Relaxation rate of a kinetically constrained spin chain

In equilibrium the sites of an infinite chain independently hold 0 or 1, with probabilities 1/4 and 3/4. Site i is redrawn at rate 1 in the surroundings 0·11, 1·11 and at rate 2 in the surroundings 1·00, 1·01 (the dot is site i), and is frozen otherwise. Bound the generator's gap Δ.

All bounds are rounded outwards (lower ones down, upper ones up). The percentage width comes from the printed bounds.

Minus the generator is H = Σhᵢ, where hᵢ = g(1 − average over site i), and the rate g depends on the context, which is written with a dot for that site. A site with 11 on its right is always mobile, so that string can spread to free any site, and only constants are invariant.

On 2 free sites (in parentheses) between fixed ones, the nonzero blocks of H are
0(00,01,10,11)11: [[3,−3,0,0], [−1,4,0,−3], [0,0,3,−3], [0,−1,−1,2]]/4, eigenvalues 0, 1/2, 1, 3/2
0(01,11)10 (and 1 more with this spectrum): [[3,−3], [−1,1]]/4, eigenvalues 0, 1
0(10,11)00 (and 2 more with this spectrum): [[3,−3], [−1,1]]/2, eigenvalues 0, 2
1(00,10,11)00 (and 1 more with this spectrum): [[3,−3,0], [−1,4,−3], [0,−1,1]]/2, characteristic polynomial x(4x² − 16x + 13), eigenvalues 0, (4 − √3)/2, (4 + √3)/2
1(00,01,10,11)11: [[9,−3,−6,0], [−1,4,0,−3], [−2,0,5,−3], [0,−1,−1,2]]/4, characteristic polynomial x(x − 1)(4x² − 16x + 13), eigenvalues 0, 1, (4 − √3)/2, (4 + √3)/2

On 3 free sites, the slowest blocks of H are
0(000,001,010,011,100,101,110,111)11: [[3,−3,0,0,0,0,0,0], [−1,4,0,−3,0,0,0,0], [0,0,3,−3,0,0,0,0], [0,−1,−1,5,0,0,0,−3], [0,0,0,0,9,−3,−6,0], [0,0,0,0,−1,4,0,−3], [0,0,0,0,−2,0,5,−3], [0,0,0,−1,0,−1,−1,3]]/4, characteristic polynomial x(x − 1)(256x⁶ − 2048x⁵ + 6272x⁴ − 9376x³ + 7158x² − 2610x + 351), eigenvalues 0, 0.324, 0.567, 1, 1.09, …
0(001,011,101,111)10: [[3,−3,0,0], [−1,4,0,−3], [0,0,3,−3], [0,−1,−1,2]]/4, eigenvalues 0, 1/2, 1, 3/2
1(000,001,010,011,100,101,110,111)11: [[9,−3,0,0,−6,0,0,0], [−1,10,0,−3,0,−6,0,0], [0,0,3,−3,0,0,0,0], [0,−1,−1,5,0,0,0,−3], [−2,0,0,0,11,−3,−6,0], [0,−2,0,0,−1,6,0,−3], [0,0,0,0,−2,0,5,−3], [0,0,0,−1,0,−1,−1,3]]/4, characteristic polynomial x(x − 1)(256x⁶ − 3072x⁵ + 14400x⁴ − 33536x³ + 40614x² − 23970x + 5283), eigenvalues 0, 0.535, 1, 1.06, 1.57, …

Upper bounds. A test function Σₓe^(ikx)uₓ gives Δ ≤ f/S, its Dirichlet form over its variance, per site. Below, [w] is 1 where the string w occurs and 0 elsewhere. For u = [010101] at k = π, f sums probability × rate × |change|² over one direction of each move that contributes: 01010(1→0)11 243/65536 × 1/4 × 1; 0101(1→0)11 243/16384 × 1/4 × 1. S is the Fourier sum of the covariances at all distances, and both come from unrounded values. The best few distinct bounds from each length of string, with k the best multiple of π/2 or π/3 for each u:
u | mean | covariance at distance 0, 1, … | k | S | f | Δ ≤
[0] | 1/4 | 3/16 | 0 | 3/16 | 45/256 | 15/16
[01] | 3/16 | 39/256, −9/256 | π | 57/256 | 189/1024 | 63/76
[11] | 9/16 | 63/256, 27/256 | 0 | 117/256 | 423/1024 | 47/52
[010] | 3/64 | 183/4096, −9/4096, 27/4096 | π | 255/4096 | 153/4096 | 3/5
[101] | 9/64 | 495/4096, −81/4096, 27/4096 | π | 711/4096 | 621/4096 | 69/79
[0101] | 9/256 | 0.0339, −81/65536, 351/65536, −81/65536 | π | 3249/65536 | 405/16384 | 180/361
[01010] | 9/1024 | 0.00871, −0.0000772, 0.00157, −0.0000772, … | π | 0.01263 | 459/65536 | 0.555
[010101] | 27/4096 | 0.00655, −0.0000435, 0.00119, −0.0000435, … | π | 0.009571 | 0.004635 | 0.485
Optimizing u on 2, 3, 7, 9 sites (2, 4, 64, 256 parameters, 0.3 s) gives Δ ≤ 0.789, 0.491, 0.326, 0.301 at k = π.

Lower bounds. Let εₘ be the least nonzero level of m consecutive terms with the worst fixed boundary. Terms more than 2 apart commute, so their products are ≥ 0, and ‖h‖ ≤ 2. Squaring the block and adding its translates, as Knabe did, then gives Δ ≥ (mεₘ − 2² × 2)/(m − 2), which no length below makes positive. More flexibly, a semidefinite program makes Σᵢⱼhᵢhⱼ/(m − |i − j|) − γΣhᵢ/m + Y⊗1 − 1⊗Y ≥ 0 on the block, where Y acts on the excited states of m − 1 terms, within each class of strings that they connect. Over all translates Y cancels and only distant products are missing, so H² ≥ γH and Δ ≥ γ.
m | largest matrix | εₘ ≥ | that boundary | unknowns in Y | γ | seconds
3 | 8 | 0.3238 | 0…11 | 23 | fails (≈ −0.067) | 0.03
4 | 16 | 0.2448 | 0…11 | 124 | 0.0769 | 0.08
5 | 32 | 0.2062 | 0…11 | 572 | 0.113 | 0.2
6 | 64 | 0.1836 | 0…11 | 2467 | 0.120 | 3
7 | 128 | 0.1692 | 0…11 | – | not run | 0.04
8 | 256 | 0.1593 | 0…11 | – | not run | 0.2

What mattered at m = 5. Each version of that inequality is limited by a worst block state (uncertified), whose products at distance 0, 1, … add up to about the best γ, in units of its energy. With Y = 0 it has 25, 28, 28, 9, 10% of its energy on successive terms, whereas Y forces equal shares.
version | % of its energy in the leading contexts | products by distance | γ
Y = 0 | 0·11: 71, 1·11: 24, 1·01: 4, 1·00: 1 | 1.045, −0.470, −0.714, 0.011, 0.006 | none
no products beyond distance 2 | 0·11: 59, 1·11: 23, 1·00: 16, 1·01: 2 | 1.1840, −0.6614, −0.4818 | 0.0407
full | 0·11: 86, 1·11: 11, 1·01: 2, the rest: 1 | 1.026, −0.598, −0.340, 0.017, 0.008 | 0.113

So 0.120 ≤ Δ ≤ 0.301, a width of 60% of the upper bound.